A one-dimensional cluster A₂BC with contact forces

The real line holds two bosons A of mass 2, one particle B of mass 1 and one particle C of mass 5. H = Σpᵢ²/2mᵢ + Σgᵢⱼδ(xᵢ − xⱼ) over six pairs (ħ = 1), where g(AA) = 1, g(AB) = 1, g(AC) = −2 and g(BC) = −4. Is A₂BC stable, and where is the bottom E of its spectrum?

Decimal bounds, including those on the margin of stability, are rounded outwards (lower ones down, upper ones up). Percentages come from the printed bounds.

A pair of reduced mass μ has the cusp exp(−κ|x|), with κ = −μg: κ(AA) = −1 × 1 = −1, κ(AB) = −1 × 2/3 = −2/3, κ(AC) = 2 × 10/7 = 20/7 and κ(BC) = 4 × 5/6 = 10/3. So AC is bound at −½ × 20/7 × 2 = −20/7 and BC is bound at −½ × 10/3 × 4 = −20/3.

Hall–Post: the internal kinetic energy is the sum of the pairs' relative ones with weights (mᵢ + mⱼ)/10, and each weight divides that pair's energy. Dropping the AA and AB repulsion leaves E ≥ −2 × (20/7)/(7/10) − (20/3)/(3/5) = −8500/441 ≥ −19.2744.

Barta: E is at least the least Hψ/ψ of any positive ψ. The product ψ of the six cusps cancels every δ, and decays in each gap at the rate a = Σκ of the pairs spanning it. With vᵢ = −∂ᵢ ln ψ/mᵢ, the six orderings up to reflection have
ordering | a | v | Hψ/ψ = −Σ½mv² | probability
AABC | 25/21, 92/21, 190/21 | −25/42, −67/42, −14/3, 38/21 | −625/1764 − 4489/1764 − 98/9 − 3610/441 = −19381/882 | 0.0532
AACB | 25/21, 92/21, 2 | −25/42, −67/42, 10/21, 2 | −625/1764 − 4489/1764 − 250/441 − 2 = −1607/294 | 0.2405
ABAC | 25/21, 95/21, 190/21 | −25/42, −10/3, −95/42, 38/21 | −625/1764 − 50/9 − 9025/1764 − 3610/441 = −16945/882 | 0.0515
ABCA | 25/21, 95/21, 25/21 | −25/42, −10/3, 2/3, 25/42 | −625/1764 − 50/9 − 10/9 − 625/1764 = −6505/882 | 0.3913
ACAB | 25/21, 95/21, 2 | −25/42, −2/3, 53/42, 2 | −625/1764 − 10/9 − 2809/1764 − 2 = −1487/294 | 0.2329
BAAC | 2, 95/21, 190/21 | −2, −53/42, −95/42, 38/21 | −2 − 2809/1764 − 9025/1764 − 3610/441 = −4967/294 | 0.0306
The least value, in AABC, proves E ≥ −19381/882 ≥ −21.9740. The probabilities go as 1/Πa, and averaging with their unrounded values gives E ≤ −8.0536.

The v need not be a gradient. Squaring ∂ᵢ + mᵢvᵢ proves E ≥ −max Σ½mv² whenever the separation speeds of two neighbours, before and after their exchange, add up to at least −2g: −2 for AA, −2 for AB, 4 for AC and 8 for BC. The optimum rounds to this, with v reversed and negated in mirror images.
ordering | v | Σ½mv²
AABC | 0, −0.99, −3.33, 1.07 | 9.3868
AACB | −0.52, −1.52, 0.08, 3.68 | 9.368
ABAC | −0.22, −2.13, −1.79, 1.24 | 9.36495
ABCA | −0.75, −3.56, 0.44, 1.41 | 9.3714
ACAB | −1.39, −0.65, 1.75, 2.56 | 9.32765
BAAC | −0.85, −0.94, −1.94, 1.32 | 9.36445
In ABCA, for instance, AB has −2.81 + 0.81 = −2 with BACA, BC has 4 + 4 = 8 with ACBA and CA has 0.97 + 3.03 = 4 with ABAC. Hence E ≥ −9.3868.

For an upper bound, let the rate in a gap depend freely on the two groups that it separates: a = 1.7 for A–ABC, 2.8 for B–A₂C, 7.6 for C–A₂B, 4.2 for A₂–BC and 5 for AB–AC.
ordering | probability, rounded to sum to 1 | v | Σ½mv² | contacts Σga
AABC | 0.0901 | −0.85, −1.25, −3.4, 1.52 | 13.84 | 1.7 + 4.2 − 30.4 = −24.5
AACB | 0.2445 | −0.85, −1.25, 0.28, 2.8 | 6.401 | 1.7 − 8.4 − 11.2 = −17.9
ABAC | 0.0757 | −0.85, −3.3, −1.3, 1.52 | 13.63 | 1.7 + 5 − 15.2 = −8.5
ABCA | 0.3383 | −0.85, −3.3, 0.66, 0.85 | 7.979 | 1.7 − 20 − 3.4 = −21.7
ACAB | 0.2054 | −0.85, −0.66, 1.1, 2.8 | 6.942 | −3.4 − 10 + 2.8 = −10.6
BAAC | 0.0460 | −2.8, −1.1, −1.3, 1.52 | 12.60 | 2.8 + 5 − 15.2 = −7.4
The unrounded entries give E ≤ −8.5387, and sums of 3, 8 and 24 such functions, with identical particles told apart and then symmetrized, give −8.6464, −8.7572 and −8.7962 (1.3 s).

Against E ≤ −8.7962, relative gaps are 119% for Hall–Post, 150% for Barta and 6.5% for the unrounded v, whose bound is −9.3650 (20 ms). Dropping the AA repulsion lowers that to −10.148. Dropping the AB repulsion lowers that to −11.527. Uncertified, the optimum's multipliers (and the trial state) give probability 0.267 (0.312) to ABCA, 0.230 (0.245) to AACB and 0.155 (0.187) to ACAB, the trial state's three likeliest orderings, while ⟨δ⟩ is 0.42 (0.68) for AA, 0.77 (1.00) for AB, 2.13 (2.00) for AC and 3.05 (3.07) for BC.

The same bound on the fragments gives thresholds of at least −8.3454 for A + ABC, −20/3 for A₂ + BC, at least −4.7580 for B + A₂C, −20/7 for AB + AC and 0 for C + A₂B. So A₂BC is stable, by at least 0.4508, or about 5.1% of |E|.